Sharing out the kinetic energy in H₇⁶⁺ as a piece of the triangular lattice

Nuclei 1–7, each of charge 1, are fixed in the xy plane at (0,0), (0,4), (1,1), (1,3), (3,1), (3,3) and (4,2), with x in units of 0.3 and y in units of 0.3√3. An electron in ℝ³, at distances r₁, …, r₇ from them, has H = −½Δ − 1/r₁ − … − 1/r₇ in atomic units. How well do fragments of fewer than 7 nuclei bound its ground energy E from below?

Bounds are rounded outwards (lower ones down, upper ones up). Gaps, and the percentages of them closed, come from the printed bounds.

The point group C₂v makes the sites within {1,2}, {3,4} and {5,6} equivalent. The distances are
site | to 1 | to 2 | to 3 | to 4 | to 5 | to 6 | to 7
1 | 0 | 2.08 | 0.6 | 1.59 | 1.04 | 1.8 | 1.59
3 | 0.6 | 1.59 | 0 | 1.04 | 0.6 | 1.2 | 1.04
5 | 1.04 | 1.8 | 0.6 | 1.2 | 0 | 1.04 | 0.6
7 | 1.59 | 1.59 | 1.04 | 1.04 | 0.6 | 0.6 | 0

If H is an average of Hamiltonians with charges on fewer sites, E is at least the average of their ground energies, since H's ground state is a trial state for each of these fragments. If each fragment's weight is shared among its images under C₂v, it's enough to match the total charges 2 on {1,2}, 2 on {3,4}, 2 on {5,6} and 1 on {7}. Single atoms do best with charge 7 each and the weights 2/7, 2/7, 2/7 and 1/7, which gives E ≥ −24.5. For more sites, a search with linear programs picks weights, and charges in steps of 0.5. Beyond pairs it skips some sets of sites, favouring the most spread out. Pairs are certified in spheroidal coordinates, larger fragments by Birman–Schwinger.

With nearest-neighbour pairs:
−½Δ − 4/r₁ − 3/r₃ (sites 0.6 apart) ≥ −13.57, weight 1/2
−½Δ − 3/r₃ − 4/r₅ (sites 0.6 apart) ≥ −13.57, weight 1/6
−½Δ − 4/r₅ − 3/r₇ (sites 0.6 apart) ≥ −13.57, weight 1/3
The charges add up: (1/2)(4) = 2 on {1,2}; (1/2)(3) + (1/6)(3) = 2 on {3,4}; (1/6)(4) + (1/3)(4) = 2 on {5,6}; (1/3)(3) = 1 on {7}. So E ≥ −(1/2)(13.57) − (1/6)(13.57) − (1/3)(13.57) ≥ −13.57.

With all pairs:
−½Δ − 3.5/r₁ − 3.5/r₄ (sites 1.59 apart) ≥ −8.54, weight 1/7
−½Δ − 3.5/r₁ − 3.5/r₆ (sites 1.8 apart) ≥ −8.19, weight 1/7
−½Δ − 3.5/r₁ − 3.5/r₇ (sites 1.59 apart) ≥ −8.54, weight 2/7
−½Δ − 3.5/r₃ − 3.5/r₆ (sites 1.2 apart) ≥ −9.55, weight 3/7
The charges add up: (1/7)(3.5) + (1/7)(3.5) + (2/7)(3.5) = 2 on {1,2}; (1/7)(3.5) + (3/7)(3.5) = 2 on {3,4}; (1/7)(3.5) + (3/7)(3.5) = 2 on {5,6}; (2/7)(3.5) = 1 on {7}. So E ≥ −(1/7)(8.54) − (1/7)(8.19) − (2/7)(8.54) − (3/7)(9.55) ≥ −8.93.

With triples:
−½Δ − 2/r₁ − 2.5/r₄ − 2/r₅ (sites 1.59, 1.04, 1.2 apart) ≥ −6.66, weight 8/35
−½Δ − 3/r₁ − 2.5/r₄ − 2.5/r₇ (sites 1.59, 1.59, 1.04 apart) ≥ −8.26, weight 8/35
−½Δ − 2.5/r₁ − 2/r₅ − 2.5/r₆ (sites 1.04, 1.8, 1.04 apart) ≥ −7.32, weight 12/35
−½Δ − 2/r₃ − 2/r₄ − 2/r₇ (sites 1.04, 1.04, 1.04 apart) ≥ −6.71, weight 1/7
−½Δ − 2.5/r₃ − 2.5/r₄ − 2.5/r₇ ≥ −9.10, weight 2/35
The charges add up: (8/35)(2) + (8/35)(3) + (12/35)(2.5) = 2 on {1,2}; (8/35)(2.5) + (8/35)(2.5) + (1/7)(4) + (2/35)(5) = 2 on {3,4}; (8/35)(2) + (12/35)(4.5) = 2 on {5,6}; (8/35)(2.5) + (1/7)(2) + (2/35)(2.5) = 1 on {7}. So E ≥ −(8/35)(6.66) − (8/35)(8.26) − (12/35)(7.32) − (1/7)(6.71) − (2/35)(9.10) ≥ −7.40.

With quadruples:
−½Δ − 2/r₁ − 2/r₂ − 2/r₅ − 2/r₆ (sites 2.08, 1.04, 1.8, 1.8, 1.04, 1.04 apart) ≥ −7.51, weight 1/31
−½Δ − 1/r₁ − 1.5/r₃ − 2/r₄ − 2/r₇ (sites 0.6, 1.59, 1.59, 1.04, 1.04, 1.04 apart) ≥ −6.84, weight 4/31
−½Δ − 2/r₁ − 1.5/r₄ − 2/r₅ − 1.5/r₆ (sites 1.59, 1.04, 1.8, 1.2, 0.6, 1.04 apart) ≥ −7.11, weight 12/31
−½Δ − 2/r₁ − 2/r₄ − 1/r₅ − 1.5/r₇ (sites 1.59, 1.04, 1.59, 1.2, 1.04, 0.6 apart) ≥ −6.32, weight 10/31
−½Δ − 2.5/r₁ − 2.5/r₄ − 1.5/r₅ − 2/r₇ ≥ −9.10, weight 4/31
The charges add up: (1/31)(4) + (4/31)(1) + (12/31)(2) + (10/31)(2) + (4/31)(2.5) = 2 on {1,2}; (4/31)(3.5) + (12/31)(1.5) + (10/31)(2) + (4/31)(2.5) = 2 on {3,4}; (1/31)(4) + (12/31)(3.5) + (10/31)(1) + (4/31)(1.5) = 2 on {5,6}; (4/31)(2) + (10/31)(1.5) + (4/31)(2) = 1 on {7}. So E ≥ −(1/31)(7.51) − (4/31)(6.84) − (12/31)(7.11) − (10/31)(6.32) − (4/31)(9.10) ≥ −7.09.

All 7 nuclei together, with 12 Sturmian shells each, give −6.8778 ≤ E ≤ −6.8739 in 2.2 s. Gaps are measured from −6.8739.
fragments | site sets tried | lower | gap/(−E) | previous gap closed | added time
atoms | 4 | −24.5 | 256% | – | –
nearest-neighbour pairs | 3 | −13.57 | 97% | 62% | 0.4 s
all pairs | 12 | −8.93 | 30% | 69% | 0.4 s
triples | 12 | −7.40 | 7.7% | 74% | 12 s
quadruples | 10 | −7.09 | 3.1% | 59% | 30 s

By weight, the chosen pairs are 1.45 apart, against 1.16 over all 21 pairs. Searching again without one pair and its equivalents takes −8.93 to −9.05 for {3,6}, −9.03 for {1,6}, −9.01 for {1,7} and −8.97 for {1,4}. The pair bound lets each fragment choose its own state, with these uncertified moments:
state | ⟨−½Δ⟩ | ⟨1/r⟩ at 1,2 | ⟨1/r⟩ at 3,4 | ⟨1/r⟩ at 5,6 | ⟨1/r⟩ at 7
{1,4}, charges 3.5, 3.5 | 5.52 | 2.01 | 2.01 | – | –
{1,6}, charges 3.5, 3.5 | 5.69 | 1.98 | – | 1.98 | –
{1,7}, charges 3.5, 3.5 | 5.52 | 2.01 | – | – | 2.01
{3,6}, charges 3.5, 3.5 | 5.35 | – | 2.13 | 2.13 | –
all 7 | 2.1 | 0.860 | 1.40 | 1.47 | 1.47
On average they pay 5.47 of kinetic energy for 14.4 of attraction, where the real state pays 2.1 for 9.0.

The nuclei repel by at least 21.55, so the −13.57 from nearest-neighbour pairs, unlike the atoms' bound, puts this geometry above −0.5, the energy of hydrogen and 6 distant bare nuclei.